The best order of 6 unequal parallel dipoles on a ring

6 classical particles move on a circle of radius 1: 2 of kind A (moment q = 1), 2 of kind B (moment q = 3), 1 of kind C (moment q = 6) and 1 of kind D (moment q = 9). A pair at chord distance r adds qq′/r³. Find the order in the ground state, and enclose its energy E₀.

Bounds, including the cost of other orders, are rounded outwards (lower ones down, upper ones up), and the closest rival's energy down and its slack up. Percentages come from the printed bounds.

Clusters first. Each pair is best off diametrically opposite, which gives AA 1 × 0.125, AB 4 × 0.375, AC 2 × 0.75, AD 2 × 1.125, BB 1 × 1.125, BC 2 × 2.25, BD 2 × 3.375, CD 1 × 6.75. So E₀ ≥ 24.5. The sum of a triple's three such pair energies has the minimum (certified as below) AAB 1.2855 (×2), AAC 2.2548 (×1), AAD 3.1806 (×1), ABB 2.7202 (×2), ABC 4.6746 (×4), ABD 6.5369 (×4), ACD 11.1631 (×2), BBC 8.4854 (×1), BBD 11.5698 (×1), BCD 18.2423 (×2). Each pair lies in 4 triples, and dividing the total by 4 gives E₀ ≥ 34.28. The 15 clusters of 4, divided by 6, give 45.64. The 6 clusters of 5, divided by 4, give 59.24.

In a fixed cyclic order a pair's angle θ stays between 0 and 2π, and with r = 2 sin(θ/2) its energy has a second derivative of at least (3/32)qq′. Under shifts δ with Σqδ = 0, the pairs' Taylor terms ½ × (3/32)qq′(δ − δ′)² add up to (69/64)Σqδ², as Σq = 23. So trial angles with net torques G (per radian) bound their whole order by E ≥ E_trial − Σ (16/69)G²/q. Take ABBCAD at 0, 47.4, 106.8, 177.1, 234.5, 297.9 degrees. For each later particle, a row gives the distance, the pair energy and the torque on that particle, each calculated from the angles.
A₁ | 0.804, 5.77461, 19.732 | 1.606, 0.72474, 0.807 | 1.999, 0.75072, 0.029 | 1.778, 0.1779, −0.137 | 1.032, 8.19868, −20.427
B₂ | 0.991, 9.24975, 24.325 | 1.81, 3.03355, 2.136 | 1.996, 0.37717, −0.035 | 1.633, 6.19697, −6.569
B₃ | 1.151, 11.791, 25.119 | 1.795, 0.51847, 0.382 | 1.991, 3.42291, −0.499
C₄ | 0.96, 6.77222, 18.555 | 1.739, 10.2684, 8.75
A₅ | 1.051, 7.75362, 18.831
particle | G | slack
A₁ | −0.004 | 3.7×10⁻⁶
B₂ | −0.125 | 0.0012
B₃ | 0.13 | 0.0013
C₄ | −0.021 | 1.7×10⁻⁵
A₅ | −0.066 | 0.0010
D₆ | 0.086 | 0.00019
The rows' pair energies sum to 15.62665 + 18.85744 + 15.73238 + 17.04062 + 7.75362. The minimum for ABBCAD is therefore in [75.0069, 75.0108].

trial for ABBCAD | lower | upper | gap/E₀
equal spacing | −71 | 79 | 200%
equilibrium rounded to 5° | 68.7 | 75.4 | 8.9%
equilibrium rounded to 1° | 74.30 | 75.03 | 0.97%
equilibrium rounded to 0.1° | 75.0069 | 75.0108 | 0.0052%
Measured from the final upper bound, the cluster bounds leave 67%, 54%, 39% and 21%.

The closest rival, ABCBAD, taken at 0, 47.6, 117.8, 188, 235.6, 297.8, has the torques −0.007, −0.045, 0, 0.045, 0.007, 0, so it can't go below its energy less its slack, 75.160 − 0.001 = 75.159. Certifying all 16 orders (up to rotation and reflection) at their equilibria, in interval arithmetic, took 0.03 s.
rank | order | spacings, each to the nearest degree | E, at least
1 | ABBCAD | 47, 59, 70, 57, 63, 62 | 75.0106
2 | ABCBAD | 48, 70, 70, 48, 62, 62 | 75.160
3 | ABBDAC | 47, 59, 78, 63, 57, 55 | 75.434
4 | ABCABD | 48, 70, 56, 47, 78, 62 | 75.527
5 | ABACBD | 47, 47, 55, 71, 78, 62 | 75.773
6 | ABDBAC | 47, 77, 77, 47, 55, 55 | 75.923
7 | ABCADB | 46, 70, 57, 63, 77, 46 | 75.938
8 | AACBBD | 36, 55, 70, 60, 78, 61 | 75.984
9 | ABBACD | 47, 59, 47, 55, 91, 62 | 76.73
10 | AABCBD | 36, 46, 69, 71, 78, 61 | 76.80
11 | AABDBC | 35, 46, 77, 78, 70, 54 | 77.34
12 | ABABCD | 47, 46, 46, 70, 91, 61 | 77.41
13 | ABABDC | 46, 46, 46, 77, 91, 55 | 77.78
14 | AABBCD | 36, 45, 59, 70, 91, 60 | 77.88
15 | AABBDC | 35, 45, 59, 77, 90, 54 | 78.46
16 | AABCDB | 35, 45, 69, 90, 76, 45 | 79.21
The first equilibrium's energy is at most 75.0107. So 75.0106 ≤ E₀ ≤ 75.0107, and the ground state is ABBCAD. Any inequivalent order costs at least 0.14 more, about 0.19% of E₀.